Freezing one spin at a time: a lower bound for a sawtooth ring of 8 triangles in the Hubbard model

The 16 sites have one orbital each, and the 24 bonds are 1–2–…–8, 1–8, 1–9, 1–10, 2–9, 2–11, 3–11, 3–12, 4–12, 4–13, 5–13, 5–14, 6–14, 6–15, 7–15, 7–16, 8–10 and 8–16. The Hamiltonian is H = −t Σ hᵢⱼ + U Σ nᵢ↑nᵢ↓, where hᵢⱼ = Σσ (c†ᵢσ cⱼσ + h.c.) hops along a bond. Here t = −1 and U = 8, so energies are in units of |t|.

We bound E₀, the lowest energy of this finite lattice model with 16 electrons, from below using only 16×16 matrices.

Bounds are rounded outwards (lower ones down, upper ones up), unless marked “about”. Gaps and percentages come from the printed numbers.

The one-electron levels are −2, −1.749 (twice), −1.414 (twice), −1.271 (twice), −1.236, 0, 0.335 (twice), 1.414 (twice), 2.686 (twice) and 3.236, so 16 free electrons close a shell below a gap of 1.236. Minimizing the one-body part and the interaction separately gives about −24.21. From above, the best determinant found, with Sᶻ = 1, gives −4.043 and a matrix-product state of bond dimension 200 gives E₀ ≤ −5.837, a correlation energy of 1.794.

Every multiplet has a state with eight electrons of each spin. Write H = H↑ + H↓, where H↑ has the up spins' one-body terms and half of the interaction. The down electrons don't move in H↑ (a Falicov–Kimball model), so its minimum is found by freezing them on eight sites, raising those by 4, and filling the lowest eight levels. H↓ has the same minimum. There are 12,870 patterns, in 845 symmetry classes, and all were bounded in interval arithmetic in 0.06 s. These are the lowest eight and the highest two. A bond is cut if just one of its ends holds a frozen electron.

frozen on | equivalent patterns | bonds cut | moving electrons there | energy ≥
{9, 10, 11, 12, 13, 14, 15, 16} | 1 | 16 | 0.92 | −4.2719
{7, 9, 10, 11, 12, 13, 14, 15} | 16 | 16 | 0.89 | −4.1205
{5, 7, 9, 10, 11, 12, 14, 15} | 8 | 16 | 0.86 | −3.9711
{6, 8, 9, 10, 11, 12, 13, 14} | 8 | 16 | 0.86 | −3.9692
{4, 7, 9, 10, 11, 12, 14, 15} | 16 | 16 | 0.86 | −3.9690
{3, 7, 9, 10, 11, 13, 14, 15} | 8 | 16 | 0.86 | −3.9690
{4, 8, 9, 10, 11, 12, 14, 15} | 8 | 16 | 0.86 | −3.9690
{4, 7, 9, 10, 11, 13, 14, 15} | 8 | 16 | 0.86 | −3.9690
{1, 2, 3, 9, 10, 11, 12, 14} | 16 | 6 | 1.08 | −1.6293
{1, 2, 3, 4, 9, 10, 11, 12} | 16 | 4 | 1.26 | −1.5604

With {9, 10, 11, 12, 13, 14, 15, 16} frozen, the filled levels are −2, −1.520 (twice), −0.449 (twice), 0.452 (twice) and 0.764, and the next is 4.000. No pattern cuts more than its 16 bonds. Before rounding, the filled levels add up to the table's first energy, so E₀ ≥ 2×(−4.2719) = −8.5438. That closes 85% of the distance from −24.21 to the upper bound and leaves 151% of the correlation energy.

Nothing yet makes the frozen and the moving electrons share one density, as the two spins do at Sᶻ = 0 in any multiplet. Adding Σ wᵢ(nᵢ↑ − nᵢ↓) to H↑ and subtracting it from H↓ leaves H unchanged, and keeps the halves mirror images. A moving electron now pays wᵢ and a frozen one −wᵢ. The table gives mean densities per spin and site for the pattern above, each rounded on its own, and tuned values of w, with w₁ = 0.

equivalent sites | frozen | moving | trial state | w
1, 2, 3, 4, 5, 6, 7, 8 | 0 | 0.88 | 0.50 | 0
9, 10, 11, 12, 13, 14, 15, 16 | 1 | 0.12 | 0.50 | −0.08

lowest patterns now | bonds cut | filled levels' sum ≥ | Σw over the pattern | energy ≥
{9, 10, 11, 12, 13, 14, 15, 16} | 16 | −4.3469 | −0.64 | −3.7069
{7, 9, 10, 11, 12, 13, 14, 15} | 16 | −4.2540 | −0.56 | −3.6940
{6, 7, 9, 10, 11, 12, 13, 14} | 16 | −4.1654 | −0.48 | −3.6854
{5, 7, 9, 10, 11, 12, 14, 15} | 16 | −4.1634 | −0.48 | −3.6834
{6, 8, 9, 10, 11, 12, 13, 14} | 16 | −4.1615 | −0.48 | −3.6815
{4, 7, 9, 10, 11, 12, 14, 15} | 16 | −4.1612 | −0.48 | −3.6812

So E₀ ≥ 2×(−3.7069) = −7.4138, and the gap shrinks by 42%, to 88% of the correlation energy. For other U and electron numbers N the same steps give:

U | N | a lowest pattern at w = 0 | bonds cut | E₀ ≥ | with tuned w | E₀ ≤ (determinant)
−4 | 16 | {1, 2, 3, 4, 5, 6, 7, 8} | 16 | −45.895 | −44.723 | −41.948
0.5 | 16 | {9, 10, 11, 12, 13, 14, 15, 16} | 16 | −22.567 | −22.264 | −22.170
2 | 16 | {9, 10, 11, 12, 13, 14, 15, 16} | 16 | −18.278 | −17.168 | −16.089
4 | 16 | {9, 10, 11, 12, 13, 14, 15, 16} | 16 | −13.895 | −12.307 | −8.694
16 | 16 | {9, 10, 11, 12, 13, 14, 15, 16} | 16 | −4.361 | −3.960 | −2.006
8 | 10 | {9, 10, 11, 12, 13} | 10 | −15.418 | −15.019 | −11.770
8 | 12 | {1, 5, 9, 10, 13, 14} | 8 | −15.864 | −14.793 | −10.404
8 | 14 | {2, 9, 10, 11, 12, 14, 15} | 12 | −13.222 | −12.246 | −7.485
8 | 18 | {3, 4, 5, 6, 7, 8, 9, 10, 11} | 16 | 3.097 | 3.167 | 7.691
8 | 20 | {1, 2, 3, 4, 5, 6, 7, 8, 9, 10} | 12 | 15.370 | 16.381 | 20.783
8 | 22 | {1, 2, 3, 4, 5, 6, 7, 8, 9, 10, 12} | 10 | 29.532 | 31.034 | 35.579